Barta bounds for the 5fδ level of NeLi¹²⁺ at R = 0.8

An electron in ℝ³ has H = −½Δ − 10/r_A − 3/r_B in atomic units, with A and B fixed 0.8 apart. With ξ = (r_A+r_B)/0.8 and η = (r_B−r_A)/0.8, 5fδ is ρ²e^(2iφ)f(ξ)g(η), in cylindrical ρ and φ, where f has one node and g has one node. We enclose its energy E without any integral.

Bounds are rounded outwards (lower ones down, upper ones up). Gaps come from the printed bounds.

For E = −(25/8)p², 2r_Ar_B(H−E) acts on fg as the sum of
X = −(ξ²−1)∂² − 6ξ∂ + p²(ξ²−1) − 10.4ξ and Y = −(1−η²)∂² + 6η∂ + p²(1−η²) − 5.6η.
X's second eigenvalue α and Y's second β grow with p and cancel at 5fδ, so α + β ≥ 0 at some p proves E ≥ −(25/8)p². Barta's inequality, applied between the nodes, keeps them within the ranges of Xf/f and Yg/g for trial functions with the right numbers of nodes. These ratios have poles unless Xf and Yg vanish at the nodes.

From below, take p = 1.04, t = (ξ−1)/(ξ+1) in [0,1), and f = (ξ+1)^(2) e^(−1.04ξ)h(t). Then Xf/f has the term (2.08×5 − 10.4)ξ = 0, and the rest is −10.16 − 8t − [t(1−t)²h″ + (3 − 2.16t − 5t²)h′]/h. Put h = (t−0.597)exp(∫v dt) with v ≈ 0.3691, which makes Xf vanish at 0.597. That makes the rest
−6.2420 − 1.3035t + 1.3795t² − 0.1362t³,
whose turning and end values are −6.2420 at t = 0, −6.5661 at 0.51 and −6.3022 at 1. So α ≥ −6.567.
Put g = (η−0.23)exp(∫v dη) with v = ℓ + (η−0.23)(0.07), where ℓ ≈ 0.7285 has the least degree that makes Yg vanish at 0.23. Then Yg/g = 1.0816 − 5.6η − 1.0816η² − (1−η²)(0.5776 + 0.0997η + 0.0049η²) + 6η(0.7124 + 0.07η) − (−6.1951 − 1.4571η − 0.14η²), the last bracket coming from differentiating the factor (η−0.23). That is
6.6992 + 0.0320η + 0.0511η² + 0.0997η³ + 0.0049η⁴,
which runs from 6.6234 at η = −1 to 6.8868 at 1. So β ≥ 6.623, α + β ≥ 0.056, and E ≥ −(25/8)(1.04)² ≥ −3.380. Here and below, coefficients are shown rounded, but each step and value uses the exact ones.

From above, take p = 1.025, and f = (ξ+1)^(2.073) e^(−1.025ξ)h(t). Then Xf/f has the term (2.05×5.073 − 10.4)ξ ≤ −0.00035, and the rest is −10.4687 − 8.4433t − [t(1−t)²h″ + (3 − 1.954t − 5.146t²)h′]/h. Put h = (t−0.6066)exp(∫v dt) with v ≈ 0.4199, which makes Xf vanish at 0.6066. That makes the rest
−6.7827 − 1.4830t + 1.6736t² − 0.1763t³,
whose turning and end values are −6.7827 at t = 0, −7.1285 at 0.48 and −6.7685 at 1. Adding the ξ term's −0.00035, α ≤ −6.768.
Put g = (η−0.226)exp(∫v dη) with v = ℓ + (η−0.226)(0.058), where ℓ ≈ 0.7145 has the least degree that makes Yg vanish at 0.226. Then Yg/g = 1.0506 − 5.6η − 1.0506η² − (1−η²)(0.5499 + 0.0814η + 0.0034η²) + 6η(0.7014 + 0.058η) − (−6.2070 − 1.4290η − 0.116η²)
= 6.7076 − 0.0441η − 0.0400η² + 0.0814η³ + 0.0034η⁴,
whose turning and end values are 6.6337 at η = −1, 6.7151 at −0.29, 6.6848 at 0.61 and 6.7083 at 1. So β ≤ 6.716, α + β ≤ −0.052, and E ≤ −(25/8)(1.025)² ≤ −3.283.

At p = 1.04, α's floor −6.567 becomes −8.28 with the node 0.597 at 0.587 and −7.68 with the node 0.597 at 0.607. At p = 1.04, β's floor 6.623 becomes 5.40 with the node 0.23 at 0.18, 5.35 with the node 0.23 at 0.28 and 6.10 without the coefficient 0.07. Without (ξ+1)^(2), Xf/f would fall like −4.16ξ and give no bound.

Tuning p, the nodes and the polynomials in the two exponents, of the listed degrees in t and η, gives these bounds on E. It starts from a fit to the finite-difference results below. The slack is how far the floors lie under α and β at the true p.
degrees | lower | upper | gap/(−E) | slack under α, β | time
1, 1 | −3.43 | −3.26 | 5.1% | 0.04, 0.4 | 70 ms
1, 2 | −3.358 | −3.294 | 1.9% | 0.04, 0.02 | 70 ms
2, 3 | −3.3477 | −3.3446 | 0.093% | 0.006, 0.001 | 80 ms
2, 4 | −3.3475 | −3.3446 | 0.087% | 0.006, 2×10⁻⁶ | 90 ms
3, 5 | −3.34642 | −3.34613 | 0.0087% | 0.0002, 2×10⁻⁶ | 90 ms
4, 7 | −3.346390 | −3.346376 | 0.00042% | 4×10⁻⁵, <10⁻⁶ | 0.1 s
5, 9 | −3.3463826 | −3.3463812 | 4.2×10⁻⁵% | 1×10⁻⁶, <10⁻⁶ | 0.2 s

Finite differences, uncertified, give E ≈ −3.34638 and α = −β ≈ −6.714, with f vanishing at t ≈ 0.600 and g vanishing at η ≈ 0.227.